Ground-state bootstrap of a Kerr oscillator and one linear mode

Bosonic modes a and b have, with no cut-off on the number of quanta,
  H = a†²a² − 4a†a + b†b − 0.5(a†b + b†a).
Bound its lowest eigenvalue E₀ on both sides.

Bounds, including derived ones, are rounded outwards (lower ones down, upper ones up). Widths, growth factors and percentages come from the printed numbers, and keep two significant digits.

H conserves a†a + b†b. Means are taken in a ground state, averaged over all phase rotations that fix H and complex conjugation, so they are real. The equations of motion are
  [a, H] = 2a†a² − 4a − 0.5b
  [b, H] = −0.5a + b
Stationarity, ⟨[O, H]⟩ = 0, gives
  O = a†b: −2⟨a†b†a²⟩ − 0.5⟨a†a⟩ + 5⟨b†a⟩ + 0.5⟨b†b⟩ = 0
No operator lowers the ground energy, so ⟨O†[H, O]⟩ ≥ 0:
  O = a: −2⟨a†²a²⟩ + 4⟨a†a⟩ + 0.5⟨b†a⟩ ≥ 0
  O = a†: 2⟨a†²a²⟩ − 0.5⟨b†a⟩ − 4 ≥ 0
  O = b: 0.5⟨b†a⟩ − ⟨b†b⟩ ≥ 0
  O = b†: −0.5⟨b†a⟩ + ⟨b†b⟩ + 1 ≥ 0
  O = a†a: 0.5⟨b†a⟩ ≥ 0
  O = a†b: 2⟨a†²b†a²b⟩ + 0.5⟨a†b†a²⟩ − ⟨a†b†ab⟩ − 0.5⟨b†²ab⟩ + 0.5⟨b†a⟩ − 5⟨b†b⟩ ≥ 0

A product of two consecutive integers is nonnegative, so it may be subtracted:
  H − 0.003(a†a − 1)(a†a − 2) − 0.868(a†a − 2)(a†a − 3) − 0.129(a†a − 3)(a†a − 4) = 0.252a†a − 0.5(a†b + b†a) + b†b − 6.762
This equals −6.762 + v†Gv, where the positive pivots of G's Gaussian elimination show that it is a sum of squares:
  v = (b, a), G = [1, −0.5; −0.5, 0.252], pivots ≈ 1.0, 0.0020
So E₀ ≥ −6.762. With squares only, the optimum has ⟨(a†a − 2)(a†a − 3)⟩ = −0.23, which no whole number of quanta allows. Imposing (a†a − 1)(a†a − 2) ≥ 0, (a†a − 2)(a†a − 3) ≥ 0 and (a†a − 3)(a†a − 4) ≥ 0, chosen near the mean number of quanta that diagonalization gives, closes 42% of its distance from the best upper bound found below.

By themselves, squares O†O with O above weight 2 add nothing, since their leading terms can't cancel. They count in the rows that impose both ⟨O†O⟩ ≥ 0 and ⟨O†[H, O]⟩ ≥ 0, which do not use the products. The weights are 1 for a and 2 for b. The table has the least and greatest ⟨H⟩ that the constraints allow, for all O up to a weight, from exactly checked semidefinite duals. The width between them is relative to 2.04, the best upper bound's gain over the best coherent state, whose energy is about −4.516.

constraints | free moments | lower | upper | width | seconds
squares only | 4 | −6.891 | none | — | 0.02
squares and such products | 4 | −6.751 | none | — | 0.03
both, weight 2 | 5 | −6.891 | −2.25 | 2.3 | 0.07
both, weight 3 | 9 | −6.81 | −6.16 | 0.32 | 0.6
both, weight 4 | 14 | −6.56097 | −6.37 | 0.094 | 0.2
both, weight 5 | 19 | −6.56070459 | −6.56070458 | 4.9×10⁻⁹ | 0.4

A trial state with 30 oscillator states a mode gives E₀ ≤ −6.56070458. With constraints left out at weight 4, each bound's distance from the opposite end of the best interval, [−6.56070459, −6.56070458], grows by the factor in brackets:

restriction | lower | upper
O above weight 2 only annihilates | −6.90 (×1300) | −2.25 (×23)
O above weight 2 has at most one creation operator | −6.5625 (×6.8) | −2.70 (×20)
no O above weight 2 mixes modes | −6.69 (×490) | −6.16 (×2.1)
⟨O†[H, O]⟩ ≥ 0 only to weight 3, stationarity kept | −6.596 (×130) | −6.16 (×2.1)
⟨O†O⟩ only to weight 3 | −6.594 (×130) | −6.34 (×1.2)

With ⟨H⟩ at most the trial state's energy, the constraints bound other means, beside uncertified values.

mean of | certified at weight 4 | an optimum with squares only
a†a | [2.6749, 2.6813] | 2.62
b†b | [0.3198, 0.3221] | 0.66
a†²a² | [4.725, 4.756] | 4.27
a†b + b†a | [1.813, 1.826] | 2.63
a†b†ab | [0.6107, 0.6174] | not fixed

The best coherent state, rounded to a = 1.5 and b = 0.7, gives E₀ ≤ −4.497. On the Fock states |0, 3⟩, |1, 2⟩, |2, 1⟩, |3, 0⟩,
  H = [3, −0.5√3, 0, 0; −0.5√3, −2, −1, 0; 0, −1, −5, −0.5√3; 0, 0, −0.5√3, −6],
and the vector (0.01, 0.14, 0.65, 1) gives E₀ ≤ −6.56057. The ratio ⟨a†²a²⟩/⟨a†a⟩² is in [0.6572, 0.6648], so the number distribution is narrower than Poisson's. The covariance of a†a and b†b is negative, in [−0.253, −0.238].